Casimir inequalities for the spin-½ Heisenberg comb on a J₁–J₂ backbone

Each cell n ∈ ℤ has spins aₙ and bₙ of length ½ (ħ = 1), and

H = Σₙ [4 aₙ·aₙ₊₁ + 2 aₙ·bₙ + aₙ·aₙ₊₂].

Bound the ground-state energy per cell, e, in exact rationals by adding angular momenta.

Bounds and percentage ranges are rounded outwards (lower ends down, upper ends up). The gap and percentages come from the printed bounds.

Averaged over n, let x = ⟨aₙ·aₙ₊₁⟩, y = ⟨aₙ·bₙ⟩ and z = ⟨aₙ·aₙ₊₂⟩, so that e = 4x + 2y + z. A block here is two groups of spins, with one coupling inside each and one between them. The pairs in a group of total length A add up to [A(A + 1) − Σs(s + 1)]/2, and groups of lengths A ≥ B have a scalar product in [−B(A + 1), AB]. A block's lowest level, averaged over its images under the lattice's symmetries, is a linear inequality on the means, and a linear program combines these.

Single bonds give x ≥ −3/4, y ≥ −3/4 and z ≥ −3/4, so e ≥ −3 − 3/2 − 3/4 = −21/4 = −5.25.

Blocks of three spins:
- a₁·(b₁ + a₂) ≥ −½×(1 + 1), so x + y ≥ −1 (the last optimum had −3/2).
- (a₁ + a₂ + a₃)² ≥ 3/4 (spin ½ or more) puts its three pairs' sum at or above (3/4 − 3×3/4)/2, so 2x + z ≥ −3/4 (was −9/4).
Then e = 2(x + y) + (2x + z) ≥ −2 − 3/4 = −11/4 = −2.75. An optimal point is x = −1/4, y = −3/4, z = −1/4. Such blocks of four, five or six gain nothing in x, y and z alone.

Bring in the uncoupled p = ⟨aₙ·bₙ₊₁ + bₙ·aₙ₊₁⟩/2, which must cancel in the end:
- With a₁ + b₂ + a₃ of length ½ or 3/2, 3 a₂·(a₁ + b₂ + a₃) + a₁·b₂ + a₁·a₃ + b₂·a₃ is at least −9/4 − 3/4 = −3 or −15/4 + 3/4 = −3, so 6x + 3y + z + 2p ≥ −3.
- With a₁ + a₃ of length 0 or 1, −2 b₂·(a₁ + a₃) + a₁·a₃ is at least 0 − 3/4 = −3/4 or −1 + 1/4 = −3/4, so z − 4p ≥ −3/4.
Then e = (2/3)(6x + 3y + z + 2p) + (1/3)(z − 4p) ≥ −2 − 1/4 = −9/4 = −2.25. An optimal point is x = −3/20, y = −3/4, z = −3/20, p = 3/20.

All two-group blocks of up to six among nine consecutive spins (ordered a₁, b₁, a₂, …), with 13 unknowns, stay at −9/4. The uncoupled p was picked with hindsight, by trying subsets of the means in this program's certificate.

From above, take products of blocks in which two groups at full length are coupled to their least total spin. The projection theorem gives the moments, and a bond between blocks has their product. Periods of 1, 2, 3 and 4 cells were searched.
- Single spins, repeated every two cells: point a₁, b₂ up and b₁, a₂ down. Then x = −1/4, y = −1/4 and z = 1/4, so e ≤ −5/4 = −1.25.
- Pairs, repeated every cell: couple a₁ with b₁ to a singlet, so that ⟨a₁·b₁⟩ = −3/4. Then x = 0, y = −3/4 and z = 0, so e ≤ −3/2 = −1.5.
- Up to five spins, repeated every two cells: couple a₁ + b₂ (spin 1) with b₁ + a₂ (spin 1) to a singlet, so that, for example, ⟨a₁·b₁⟩ = −1/2. Then x = (−1/2 + 0)/2 = −1/4, y = −1/2 and z = 0, so e ≤ −2.

Numerically, locally translation-invariant density matrices on 10 spins certify e ≥ −2.2012 (0.3 s for the best cluster tried), and a matrix-product state of bond dimension 32 certifies e ≤ −2.1991 (0.4 s). The gap between the rational bounds −9/4 and −2 is 0.250, about 11% of |e| ≈ 2.1991. By the numerical bounds, the rational lower bound's own error is 19 to 21% of that gap.

The matrix-product state has x = −0.3212, y = −0.5011, z = 0.0877 and p = 0.1983 (uncertified). Its excess over −9/4 is the sum of each inequality's slack times its multiplier:

inequality | slack | multiplier | product
6x + 3y + z + 2p ≥ −3 | 0.0538 | 2/3 | 0.0359
z − 4p ≥ −3/4 | 0.0445 | 1/3 | 0.0148

These products, from the rounded means, add up to 0.0507.

With coupling J on the z bonds, e = 4x + 2y + Jz. Keep to coupled pairs. Other blocks then matter too:
- a₂·(a₁ + b₂ + a₃) ≥ −½×(3/2 + 1), so 2x + y ≥ −5/4.
- a₁·(b₁ + a₃) ≥ −½×(1 + 1), so y + z ≥ −1.
- a₃·(a₁ + b₃ + a₅) ≥ −½×(3/2 + 1), so y + 2z ≥ −5/4.
- a₃·(a₁ + a₅) ≥ −½×(1 + 1), so z ≥ −1/2.

J | optimal x, y, z | e ≥
0 to 6 | −1/4, −3/4, −1/4 | −5/2 − (1/4)J
6 to 16 | −1/8, −1/4, −1/2 | −1 − (1/2)J